Quantum free energy of a triple well at T = 2

With ħ and Boltzmann's constant 1, H = p²/2 + V on the whole line, and V = (1/2)x⁶ − 2x⁴ + (3/2)x². Bound F = −T ln Z, where Z = tr e^(−H/T).

Bounds are rounded outwards (lower ones down, upper ones up), and the gaps between them come from the printed numbers, unless stated otherwise.

Take a Gaussian state centred at 0 with variances 4/7 in x and 2 in p. By Wick, ⟨x⁶⟩ = 960/343, ⟨x⁴⟩ = 48/49 and ⟨x²⟩ = 4/7, so ⟨H⟩ = 1 + 480/343 − 96/49 + 6/7 = 445/343. The variances' product is (n + ½)² = 8/7, and that Bose occupation n gives the entropy S = (n + 1)ln(n + 1) − n ln n ≈ 1.0276. Any state has ⟨H⟩ − TS ≥ F (Gibbs–Bogoliubov), so F ≤ −0.7578.

Oscillator states |n⟩ of frequency 5/3 have ⟨H⟩ = (27/100)n³ − (27/40)n² + (179/150)n + 127/240, whose lowest values are 0.529, 1.318, 2.376, 5.324, 11.783. By Peierls's inequality their Boltzmann factors sum to at most Z, so all those with n ≤ 39 together give F ≤ −1.0165.

From below, V = (59/128)x² − 1083/512 + P with P = ((1/2)x² + 3/8)(x² − 19/8)² ≥ 0. Dropping P lowers every level, and leaves a harmonic well with floor −1083/512 and ω² = 59/64. The floor plus T ln(2 sinh(ω/2T)), about −2.115234 − 1.448471, gives F ≥ −3.5638.

Golden–Thompson, tr e^(A+B) ≤ tr e^A e^B, puts F above its classical value: Z ≤ √(T/2π) ∫e^(−V/T). The first factor is 0.56419, and interval arithmetic puts the integral at most 4.1091, so F ≥ −1.6817. Keeping ω²x²/2 with the kinetic energy, for ω = 4/3, Mehler's kernel gives Z ≤ √(ω/(2π sinh(ω/T))) ∫exp((κx² − V)/T) with κ = ω²/2 − Tω tanh(ω/2T) ≈ 0.03152. The first factor is 0.54397, and with κ unrounded the integral is at most 4.1948, so F ≥ −1.6500.

Jensen's inequality for paths about their centroid (Feynman–Hibbs) smears V with variance 1/(12T) = 1/24 into (1/2)x⁶ − (27/16)x⁴ + (133/128)x² + 485/9216. The same formula then bounds Z from below, with an integral of at least 3.6379, so F ≤ −1.4380. Binding paths to their centroid with frequency ω = 3 (Feynman–Kleinert) cuts the variance to v = (T/ω²)(u coth u − 1) ≈ 0.040183, where u = ω/2T, and adds T ln(sinh u/u) − ω²v/2 ≈ 0.00328. The potential is then about 0.5x⁶ − 1.699x⁴ + 1.054x² + 0.05435. Unrounded, it gives an integral of at least 3.64635, so F ≤ −1.4427.

Another split, picked for its gap in a larger basis, is V = (47/8)x² − 147/8 + P with P = ((1/2)x² + 3/2)(x² − 7/2)². Now keep P, and let Π project on the harmonic well's lowest states. The levels of ΠHΠ bound F from above. Replacing P by the smaller PΠ(ΠPΠ)⁻¹ΠP (Bazley–Fox) bounds it from below, and changes only finitely many harmonic levels, so the rest sum exactly. Gaps are relative to the estimated mean energy above V's minimum, Δ ≈ 2.21.
states | F ≥ | F ≤ | gap/Δ | time
2 | −10.285 | 0.284 | 478% | <0.01 s
4 | −4.390 | −0.551 | 174% | <0.01 s
6 | −1.793 | −1.163 | 29% | <0.01 s
8 | −1.486 | −1.418 | 3.1% | <0.01 s
12 | −1.4621 | −1.4550 | 0.32% | <0.01 s
16 | −1.46034 | −1.45961 | 0.033% | <0.01 s
24 | −1.460127 | −1.460111 | 0.00072% | <0.01 s
32 | −1.4601216 | −1.4601212 | 1.8×10⁻⁵% | <0.01 s
With 12 states the first levels lie in [0.250, 0.252], [0.815, 0.819], [2.08, 2.10], [4.13, 4.15], [6.50, 6.61]. With the first split, 12 states would leave an unrounded gap of 14% of Δ. That split's harmonic bound beats the first row's lower bound.

These are the bounds on F over a range of temperatures, with each simple method's parameters chosen anew.
T | harmonic: F ≥ | classical: F ≥ | Mehler: F ≥ | 32 states | Gaussian: F ≤ | Peierls: F ≤ | Hibbs: F ≤ | Kleinert: F ≤
8 | −16.967 | −12.219 | −12.192 | [−12.109, −12.107] | −10.196 | −11.146 | −12.106 | −12.106
4 | −7.533 | −4.641 | −4.611 | [−4.488, −4.487] | −3.341 | −3.863 | −4.481 | −4.482
2 | −3.564 | −1.682 | −1.650 | [−1.461, −1.460] | −0.757 | −1.016 | −1.438 | −1.442
1 | −1.951 | −0.642 | −0.616 | [−0.309, −0.308] | 0.125 | 0.024 | −0.241 | −0.258
1/2 | −1.319 | −0.405 | −0.381 | [0.101, 0.102] | 0.374 | 0.351 | 0.241 | 0.205